Ground-state bootstrap of two planar rotors with dipole-like coupling

The angles φⱼ have period 2π, and nⱼ = −i ∂/∂φⱼ has no cut-off. H = n₁² + n₂² + V, with
  V = −6 cos φ₁ − 6 cos φ₂ − 0.75 cos(φ₁ + φ₂) − 0.25 cos(φ₁ − φ₂).
Bound the ground energy E₀ on both sides.

Bounds, including derived ones, are rounded outwards (lower ones down, upper ones up). Gaps and growth factors come from the printed numbers.

The ground state is invariant under (φ₁, φ₂) → (−φ₁, −φ₂) and (φ₁, φ₂) → (φ₂, φ₁). For an angle θ, write i[H, θ] = 2κm with [θ, m] = i, and V′ = i[m, V]. The stationarity of m sin tθ is the recursion 2κt⟨m cos tθ m⟩ = ⟨V′ sin tθ⟩ − ½κt³⟨cos tθ⟩. For instance, at t = 1:
  θ = φ₁ + φ₂: κ = 2, m = 0.5n₁ + 0.5n₂, V′ = 3 sin φ₁ + 3 sin φ₂ + 0.75 sin(φ₁ + φ₂)
    ⟨m cos θ m⟩ = (3 + 12⟨cos φ₁⟩ + 12⟨cos φ₂⟩ − 8⟨cos(φ₁ + φ₂)⟩ − 12⟨cos(2φ₁ + φ₂)⟩ − 12⟨cos(φ₁ + 2φ₂)⟩ − 3⟨cos(2φ₁ + 2φ₂)⟩)/32
  θ = φ₁: κ = 1, m = n₁, V′ = 6 sin φ₁ + 0.75 sin(φ₁ + φ₂) + 0.25 sin(φ₁ − φ₂)
    ⟨m cos θ m⟩ = (24 − 4⟨cos φ₁⟩ + 4⟨cos φ₂⟩ − 24⟨cos 2φ₁⟩ − 3⟨cos(2φ₁ + φ₂)⟩ − ⟨cos(2φ₁ − φ₂)⟩)/16
  θ = φ₁ − φ₂: κ = 2, m = 0.5n₁ − 0.5n₂, V′ = 3 sin φ₁ − 3 sin φ₂ + 0.25 sin(φ₁ − φ₂)
    ⟨m cos θ m⟩ = (1 + 12⟨cos φ₁⟩ + 12⟨cos φ₂⟩ − 8⟨cos(φ₁ − φ₂)⟩ − 12⟨cos(2φ₁ − φ₂)⟩ − 12⟨cos(φ₁ − 2φ₂)⟩ − ⟨cos(2φ₁ − 2φ₂)⟩)/32

For a real periodic F, H is the local energy ε = (H exp F)/exp F plus a positive form in the operators ∂ⱼ − ∂ⱼF. Take
  F = 1.7 cos φ₁ + 1.7 cos φ₂ + 0.1 cos(φ₁ + φ₂)
  ∂₁F = −1.7 sin φ₁ − 0.1 sin(φ₁ + φ₂)
  ∂₂F = −1.7 sin φ₂ − 0.1 sin(φ₁ + φ₂)
  ε = −2.9 − 4.47 cos φ₁ − 4.47 cos φ₂ + 1.445 cos 2φ₁ − 0.55 cos(φ₁ + φ₂) − 0.25 cos(φ₁ − φ₂) + 1.445 cos 2φ₂ + 0.17 cos(2φ₁ + φ₂) + 0.17 cos(φ₁ + 2φ₂) + 0.01 cos(2φ₁ + 2φ₂)
A sum of squares proves ε ≥ −9.78, so E₀ ≥ −9.78. With more harmonics,
  F = 2.15 cos φ₁ + 2.15 cos φ₂ − 0.12 cos 2φ₁ + 0.08 cos(φ₁ + φ₂) + 0.01 cos(φ₁ − φ₂) − 0.12 cos 2φ₂
  ε = −4.6866 − 3.5275 cos φ₁ − 3.5275 cos φ₂ + 1.83125 cos 2φ₁ − 0.5852 cos(φ₁ + φ₂) − 0.1916 cos(φ₁ − φ₂) + 1.83125 cos 2φ₂ − 0.516 cos 3φ₁ + 0.172 cos(2φ₁ + φ₂) + 0.0215 cos(2φ₁ − φ₂) + 0.172 cos(φ₁ + 2φ₂) + 0.0215 cos(φ₁ − 2φ₂) − 0.516 cos 3φ₂ + 0.0288 cos 4φ₁ − 0.0192 cos(3φ₁ + φ₂) − 0.0024 cos(3φ₁ − φ₂) + 0.0064 cos(2φ₁ + 2φ₂) + 0.0001 cos(2φ₁ − 2φ₂) − 0.0192 cos(φ₁ + 3φ₂) − 0.0024 cos(φ₁ − 3φ₂) + 0.0288 cos 4φ₂
Now ε ≥ −9.481, so E₀ ≥ −9.481.

At level L, an operator O combines products of up to L of V's exponentials, and of up to L − 1 with one nⱼ. Every state has ⟨O†O⟩ ≥ 0, and the ground state is stationary and has ⟨O†[H, O]⟩ ≥ 0 too. The least and greatest ⟨H⟩ that they allow bound E₀, by exactly checked semidefinite duals. The gap is from the lower bound to the best trial energy, relative to the zero-point energy, E₀ − min V ≈ 3.59.

L | operators | lower, from ⟨O†O⟩ alone | lower | upper | gap | seconds
1 | 11 | −9.65 | −9.62 | none | 0.059 | 0.09
2 | 43 | −9.4162 | −9.4097 | −8.92 | 4.9×10⁻⁴ | 0.3
3 | 99 | −9.40887 | −9.407990 | −9.395 | 1.5×10⁻⁵ | 3

Trial states give E₀ ≤ −9.4061 (a product state) and E₀ ≤ −9.407936 (all |nⱼ| ≤ 15). With constraints left out at level 2:

restriction | lower | distance from the best trial energy grows by
no exponential multiplies an nⱼ | −9.442 | ×19
only multiples of one term's angle | −9.4097 | ×1.0
no product of two exponentials | −9.4169 | ×5.1
no new operator uses φ₁ + φ₂ | −9.4097 | ×1.0
no new operator uses φ₁ or φ₂ | −9.4156 | ×4.3

The constraints bound other means too. The last two columns are uncertified.

mean of | certified at level 2, with ⟨H⟩ ≤ the trial energy | an optimum of ⟨O†O⟩ ≥ 0 at level 1 | product state
cos(φ₁ − φ₂) | [0.74063, 0.74137] | 0.74 | 0.75
cos(φ₁ + φ₂) | [0.75459, 0.75532] | 0.76 | 0.75
cos φ₁ | [0.86453, 0.86496] | 0.87 | 0.86
n₁² | [0.8588, 0.8615] | 0.75 | 0.86
n₁n₂ | [0.02731, 0.02777] | 0.021 | 0 within 10⁻⁴

O = −sin φ₁ + sin φ₂ has zero mean, ⟨O[H, O]⟩ ≤ 1.562 and ⟨O²⟩ ≥ 0.452, so E₁ − E₀ ≤ 3.456 (diagonalization gives 3.324). The harmonic approximation min V + ½Σω, with min V ≈ −13 and ω ≈ 3.61, 3.87, gives −9.26, which is provably too high.